Diffusion coefficient of a lattice gas whose particles have two internal states

Each site of an infinite chain is empty (0) or holds one particle, in state X or Y. Strings of adjacent sites change at these rates:
X0 ⇌ 0X: 2 both ways
X ⇌ Y: 1/2 both ways
In equilibrium the sites are independent, and 0, X, Y have probabilities 1/7, 3/7, 3/7. Particles are conserved, so there is no gap: if nothing else is conserved, hydrodynamics predicts that a wave of small wave number k relaxes at the rate Dk². Bound the Green–Kubo coefficient D.

Bounds are rounded outwards (lower ones down, upper ones up). Percentages come from the printed bounds, and the one after “at least” is rounded down.

The density is 6/7, and the particle number's variance per site is χ = 6/49. By the Varadhan–Spohn formula, Dχ is the infimum of ΣPc(d + δG)². The sum is over the forward moves, of probability P, rate c and particle displacement d, and δG is the change in any weighted count G of local patterns. G = 0 gives Dχ ≤ (3/49)(2) = 6/49, so D ≤ 1.

Upper bounds. Let N count a pattern, with * for any site. Scaling one count optimally removes b²/A, where b = ΣPc·d·δG and A = ΣPc·δG². For G = N(XY) − N(YX), the flux Pc splits by (d, δG), apart from (0, 0), as (0, −1): 9/343, (0, 1): 9/343, (1, 0): 96/2401, (1, 1): 144/2401, (1, 2): 54/2401. The distinct gains from a pattern of up to 3 sites that contains no 0, alone or less its mirror image:
G | b | A | D ≤
N(XY) | 18/343 | 54/343 | 0.8572
N(XXY) | 54/2401 | 0.09237 | 0.9553
N(XY) − N(YX) | 36/343 | 486/2401 | 0.5556
N(XXY) − N(YXX) | 108/2401 | 0.09662 | 0.8290
Together, N(XY) − N(YX), N(X*Y) − N(Y*X) and N(XYY) − N(YYX) have A = [[486/2401,−144/2401,0.08675], [−144/2401,414/2401,54/2401], [0.08675,54/2401,0.09662]] and b = (36/343, 0, 108/2401). The weights −A⁻¹b = (−0.692, −0.269, 0.218) remove b·A⁻¹b, and give D ≤ 0.4873.

Lower bounds. Take other reversible rates a, of either sign, on the same moves, such that forward minus backward rates in a window equal h(window less its last site) − h(window less its first). Then ΣPa·δG = 0 for every G, and Cauchy–Schwarz gives Dχ ≥ (ΣPad)²/Σ(Pa²/c).
With each rule padded to 3 sites (an odd extra site goes on the right), take a = 2 for X00→0X0, 2 for X0X→0XX, 2 for X0Y→0XY, 1 for 0XX→0YX, 1 for 0XY→0YY, −1 for XX0→XY0, −1 for YX0→YY0, and otherwise 0. Then h = 2[X*] − [XX] − [XY] + [YX] + [YY], where brackets test a pattern. So Dχ ≥ (6/49)²/(114/343), and D ≥ 7/19.
With each rule padded to 4 sites (an odd extra site goes on the right), take a = 18 for 0X00→00X0, 18 for 0X0X→00XX, 18 for 0X0Y→00XY, 22 for XX00→X0X0, 22 for XX0X→X0XX, 22 for XX0Y→X0XY, 14 for YX00→Y0X0, 14 for YX0X→Y0XX, 14 for YX0Y→Y0XY, 4 for 0X0X→0Y0X, 6 for 0XX0→0YX0, 9 for 0XXX→0YXX, 9 for 0XXY→0YXY, 8 for 0XY0→0YY0, 9 for 0XYX→0YYX, 9 for 0XYY→0YYY, −10 for XX00→XY00, −6 for XX0X→XY0X, −10 for XX0Y→XY0Y, −3 for XXX0→XYX0, −1 for XXY0→XYY0, −8 for YX00→YY00, −4 for YX0X→YY0X, −8 for YX0Y→YY0Y, −3 for YXX0→YYX0, −1 for YXY0→YYY0, and otherwise 0. Then h = 18[*X*] − 4[X*X] − 6[XX*] + [XXX] − 3[XXY] + 10[XY*] + 3[XYX] − [XYY] + 4[Y*X] − 12[YX*] − [YXX] + 3[YXY] + 8[YY*] − 3[YYX] + [YYY]. So Dχ ≥ (54/49)²/(8586/343), and D ≥ 21/53.

Optimizing over all patterns, or all such rates, within a window:
sites | independent choices of a | D ≥ | D ≤ | seconds
2 | 0 | none | 0.5556 | <0.01
3 | 2 | 0.3684 | 0.4871 | <0.01
4 | 5 | 0.3962 | 0.4752 | 0.04
5 | 17 | 0.4568 | 0.4736 | 0.5
6 | 50 | 0.4631 | – | 0.6

So 0.4631 ≤ D ≤ 0.4736, a width of 2.2% of the upper bound. The uncorrelated estimate G = 0 is too high by at least 111%. With the same rates at other densities (a on 5 sites, G on 4):
density | bound from G = 0 | D ≥ | D ≤
2/5 | 1.000 | 0.6610 | 0.6918
2/3 | 1.000 | 0.5279 | 0.5527
18/19 | 1.000 | 0.4281 | 0.4435
54/55 | 1.000 | 0.4179 | 0.4322